Proving Temple's hypothesis for ¹A₁, ³A₁ and ³B₂ in LiHe₂H⁶⁺ (centred triangle, R = 1.25 bohr)

Two electrons move in the continuum around fixed nuclei: Li, He(1) and He(2) form an equilateral triangle, at a distance R from H at its centre, where R = 1.25. In atomic units Ĥ = h₁ + h₂ + 1/r₁₂, with h = −∇²/2 − 1/r_H − 3/r_Li − 2/r_He(1) − 2/r_He(2). Energies omit the nuclear repulsion, 2·2/1.25 + 3/1.25 + 4/2.165 + 2·6/2.165 ≈ 12.990. The point group is C2v, with H at (0, 0, −0.16), Li at (0, 0, 1.09), He(1) at (0, 1.08, −0.78) and He(2) at (0, −1.08, −0.78). In each of the sectors ¹A₁ (totally symmetric), ³A₁ and ³B₂ (transforming like y), the levels are E₀ ≤ E₁ ≤ …, with each multiplet counted once. How much repulsion must a bound on E₁ keep for Temple's inequality to bound E₀?

Bounds are rounded outwards (lower ones and ρ down, upper ones up). Gaps and widths come from the printed numbers, and the gaps are rounded up.

For a normalized ψ of K symmetrized correlated Gaussians, λ = ⟨Ĥ⟩ is an upper bound and r = (Ĥ − λ)ψ is the residual. If λ < ρ ≤ E₁, then (Ĥ − E₀)(Ĥ − ρ) ≥ 0, which gives Temple's E₀ ≥ λ − ‖r‖²/(ρ − λ). Even with half its kinetic energy, h is certified to stay above −14. So with T the electrons' kinetic energy and any s > 0, Ĥ + c ≥ (T + s)/2 for c = 28 + s/2. Dividing the product by Ĥ + c discounts the residual's short wavelengths, and gives the weighted bound E₀ ≥ λ − μ(ρ + c)/(ρ − λ) for a certified μ ≥ 2⟨r|(T + s)⁻¹|r⟩. Both norms are rounded up far enough to cover the rounding of λ.

The states of h below −1.88 are counted by the eigenvalues above 1 of its Birman–Schwinger kernel. Expanding that in 1540 Sturmians, with a bound on the rest, shows that eigenvalue number 21 is at most 0.983, so there are only 20: 9×a₁ + 5×b₂ + 4×b₁ + 2×a₂. Gaussian orbitals |i⟩ approximate those, and 3×a₁ + b₂ + 2×b₁ more, marked °, allow for correlation. Bounds on their residuals prove h ≥ Σ eᵢ|i⟩⟨i| − 1.88(1 − P), where P projects on all 26. These are the main ones used below, with their radius about the centre of charge, their mean inverse distance from each kind of centre (which shows where they sit) and their e:

orbital | √⟨r²⟩ | ⟨1/r_H⟩ | ⟨1/r_Li⟩ | ⟨1/r_He(1)⟩ | e
1a₁ | 1.16 | 0.89 | 2.88 | 0.49 | −7.234
2a₁ | 1.18 | 1.27 | 0.76 | 1.06 | −5.635
1b₂ | 1.43 | 0.84 | 0.51 | 1.30 | −4.991
3a₁ | 1.39 | 1.23 | 0.84 | 0.95 | −3.986
2b₂ | 1.6 | 0.70 | 0.87 | 0.61 | −3.438
4a₁ | 1.8 | 0.74 | 0.63 | 0.65 | −3.222
3b₂ | 2.6 | 0.54 | 0.41 | 0.54 | −2.403
7a₁ | 2.4 | 0.52 | 0.49 | 0.50 | −2.256
8a₁ | 2.6 | 0.53 | 0.53 | 0.47 | −2.003
10a₁° | 1.9 | 0.79 | 2.02 | 0.49 | −1.656
11a₁° | 2.0 | 0.86 | 0.97 | 0.74 | −1.402
12a₁° | 2.3 | 0.81 | 1.00 | 1.01 | −0.951

Without repulsion a configuration has its bare energy, the sum of its e. A state with an electron outside P is only known to lie above −7.234 − 1.88 = −9.114, a ceiling on every bound from these orbitals. Bazley's projection restores part of the repulsion: by Cauchy–Schwarz, 1/r₁₂ is at least the operator that is (Q r₁₂ Q)⁻¹ on a set Q of configurations and 0 elsewhere, so that replacement lowers every level. A bound is set either by an eigenvalue of the matrix inside Q or by something left outside. Q starts from the lowest two configurations. Each later step adds the lowest one outside if that holds the bound down, and otherwise the one that gains most at that step. The first few give a certificate: with their bare energies D on a diagonal and a rounded matrix M ≥ Q r₁₂ Q, completing squares in D + M⁻¹ − x leaves as many negative ones as there are eigenvalues below x. That is done with the exact M⁻¹ and shown rounded, without terms under 0.0005, and rounding M and x can leave it a little below the table's row for the same configurations. The conclusions use each table's last row, and not these short certificates. Each table also shows how far below λ the two bounds on E₀ fall with that ρ, rounded up.

¹A₁ has 12·13/2 (a₁⊗a₁) + 6·7/2 (b₂⊗b₂) + 6·7/2 (b₁⊗b₁) + 2·3/2 (a₂⊗a₂) = 123 configurations. With K = 256 (59 s), λ = −12.900685, ‖r‖² = 0.380, s = 5, c = 30.5 and μ = 6.76×10⁻⁶.

added to Q | its bare energy | ρ set by | ρ | ρ − λ | Temple gap | weighted gap
nothing |  | 1a₁ 2a₁ | −12.869 | 0.031685 | 12.0 | 0.003762
(1a₁)² | −7.234 − 7.234 = −14.468 | 1a₁ 2a₁ | −12.869 | 0.031685 | 12.0 | 0.003762
1a₁ 2a₁ | −7.234 − 5.635 = −12.869 | Q's matrix | −12.224 | 0.676685 | 0.562 | 0.000183
1a₁ 3a₁ | −7.234 − 3.986 = −11.220 | Q's matrix | −12.180 | 0.720685 | 0.528 | 0.000172
1a₁ 4a₁ | −7.234 − 3.222 = −10.456 | Q's matrix | −12.175 | 0.725685 | 0.524 | 0.000171
1a₁ 10a₁° | −7.234 − 1.656 = −8.890 | Q's matrix | −12.168 | 0.732685 | 0.519 | 0.000170
1a₁ 8a₁ | −7.234 − 2.003 = −9.237 | Q's matrix | −12.163 | 0.737685 | 0.516 | 0.000169
all 123 |  | Q's matrix | −12.127 | 0.773685 | 0.492 | 0.000161

Dropping the repulsion already gives ρ > λ. For the first three, with x = −12.181:

rows of M | rows of M⁻¹, to four decimals | diagonal of D + M⁻¹ − x
0.780  −0.233  −0.041 | 1.3501  0.2114  0.0938 | −0.9369
−0.233  1.713  −0.506 | 0.2114  0.6721  0.2016 | −0.0159
−0.041  −0.506  1.730 | 0.0938  0.2016  0.6392 | 1.6002

The quadratic form is about 1.600(v₃ + 0.059v₁ + 0.126v₂)² − 0.942(v₁ − 0.212v₂)² + 0.0009v₂². Outside Q nothing is below (2a₁)² at −11.270, so E₁ ≥ −12.181, against the table's −12.180.

³A₁ has 12·11/2 (a₁⊗a₁) + 6·5/2 (b₂⊗b₂) + 6·5/2 (b₁⊗b₁) + 2·1/2 (a₂⊗a₂) = 97 configurations. With K = 256 (58 s), λ = −12.2648326, ‖r‖² = 0.338, s = 5, c = 30.5 and μ = 7.29×10⁻⁶.

added to Q | its bare energy | ρ set by | ρ | ρ − λ | Temple gap | weighted gap
nothing |  | 1a₁ 3a₁ | −11.220 | 1.0448326 | 0.324 | 0.0001346
1a₁ 2a₁ | −7.234 − 5.635 = −12.869 | 1a₁ 3a₁ | −11.220 | 1.0448326 | 0.324 | 0.0001346
1a₁ 3a₁ | −7.234 − 3.986 = −11.220 | Q's matrix | −10.633 | 1.6318326 | 0.208 | 0.0000888
1a₁ 8a₁ | −7.234 − 2.003 = −9.237 | Q's matrix | −10.624 | 1.6408326 | 0.206 | 0.0000884
1a₁ 12a₁° | −7.234 − 0.951 = −8.185 | Q's matrix | −10.617 | 1.6478326 | 0.206 | 0.0000880
1a₁ 7a₁ | −7.234 − 2.256 = −9.490 | Q's matrix | −10.610 | 1.6548326 | 0.205 | 0.0000877
1a₁ 11a₁° | −7.234 − 1.402 = −8.636 | Q's matrix | −10.606 | 1.6588326 | 0.204 | 0.0000875
all 97 |  | Q's matrix | −10.580 | 1.6848326 | 0.201 | 0.0000862

Dropping the repulsion already gives ρ > λ. For the first three, with x = −10.625:

rows of M | rows of M⁻¹, to four decimals | diagonal of D + M⁻¹ − x
1.850  −0.406  −0.024 | 0.5693  0.1300  0.0197 | −1.6747
−0.406  1.822  −0.293 | 0.1300  0.5886  0.0669 | −0.0064
−0.024  −0.293  2.625 | 0.0197  0.0669  0.3886 | 1.7766

The quadratic form is about 1.777(v₃ + 0.011v₁ + 0.038v₂)² − 1.675(v₁ − 0.077v₂)² + 0.0010v₂². Outside Q nothing is below 1a₁ 4a₁ at −10.456, so E₁ ≥ −10.625, against the table's −10.624.

³B₂ has 12·6 (a₁⊗b₂) + 6·2 (b₁⊗a₂) = 84 configurations. With K = 256 (57 s), λ = −11.6967005, ‖r‖² = 0.255, s = 10, c = 33 and μ = 5.06×10⁻⁶.

added to Q | its bare energy | ρ set by | ρ | ρ − λ | Temple gap | weighted gap
nothing |  | 1a₁ 2b₂ | −10.672 | 1.0247005 | 0.249 | 0.0001103
1a₁ 1b₂ | −7.234 − 4.991 = −12.225 | 1a₁ 2b₂ | −10.672 | 1.0247005 | 0.249 | 0.0001103
1a₁ 2b₂ | −7.234 − 3.438 = −10.672 | 2a₁ 1b₂ | −10.626 | 1.0707005 | 0.239 | 0.0001058
2a₁ 1b₂ | −5.635 − 4.991 = −10.626 | Q's matrix | −10.111 | 1.5857005 | 0.161 | 0.0000731
1b₂ 4a₁ | −4.991 − 3.222 = −8.213 | Q's matrix | −10.101 | 1.5957005 | 0.160 | 0.0000727
1b₂ 3a₁ | −4.991 − 3.986 = −8.977 | Q's matrix | −10.095 | 1.6017005 | 0.160 | 0.0000724
2a₁ 3b₂ | −5.635 − 2.403 = −8.038 | Q's matrix | −10.091 | 1.6057005 | 0.159 | 0.0000722
all 84 |  | Q's matrix | −10.077 | 1.6197005 | 0.158 | 0.0000717

Dropping the repulsion already gives ρ > λ. For the first three, with x = −10.112:

rows of M | rows of M⁻¹, to four decimals | diagonal of D + M⁻¹ − x
2.085  −0.245  −0.083 | 0.4892  0.0749  0.0189 | −1.6238
−0.245  1.586  0.054 | 0.0749  0.6426  −0.0147 | 0.0826
−0.083  0.054  1.938 | 0.0189  −0.0147  0.5172 | 0.0032

The quadratic form is about −1.624(v₁ − 0.046v₂ − 0.012v₃)² + 0.0860(v₂ − 0.161v₃)² + 0.0012v₃². Outside Q nothing is below 1a₁ 3b₂ at −9.637, so E₁ ≥ −10.112, against the table's −10.111.

Below, E₀ is enclosed by λ and the smallest gap. Separate Ritz calculations bound E₁ from above. The width of E₀'s enclosure is given relative to the ionization energy (the ion's ground energy, from a separate trial function, less this level's upper bound: −7.223 + 12.900 = 5.677 for ¹A₁, −7.223 + 12.264 = 5.041 for ³A₁, −7.223 + 11.696 = 4.473 for ³B₂).

sector | leading configurations of E₀ → E₁ (uncertified) | E₀ | width | E₁ | E₁ − E₀
¹A₁ | (1a₁)² (85%) → 1a₁ 2a₁ (82%) | [−12.900846, −12.900685] | 0.0028% | [−12.127, −12.031] | [0.773, 0.870]
³A₁ | 1a₁ 2a₁ (99%) → 1a₁ 3a₁ (97%) | [−12.2649188, −12.2648326] | 0.0017% | [−10.58, −10.534] | [1.684, 1.731]
³B₂ | 1a₁ 1b₂ (over 99%) → 2a₁ 1b₂ (97%) | [−11.6967722, −11.6967005] | 0.0016% | [−10.077, −10.051] | [1.619, 1.646]

The lowest triplet is ³A₁, as the same methods give ³B₂ ≥ −11.6967722, ³B₁ ≥ −10.321 and ³A₂ ≥ −9.466.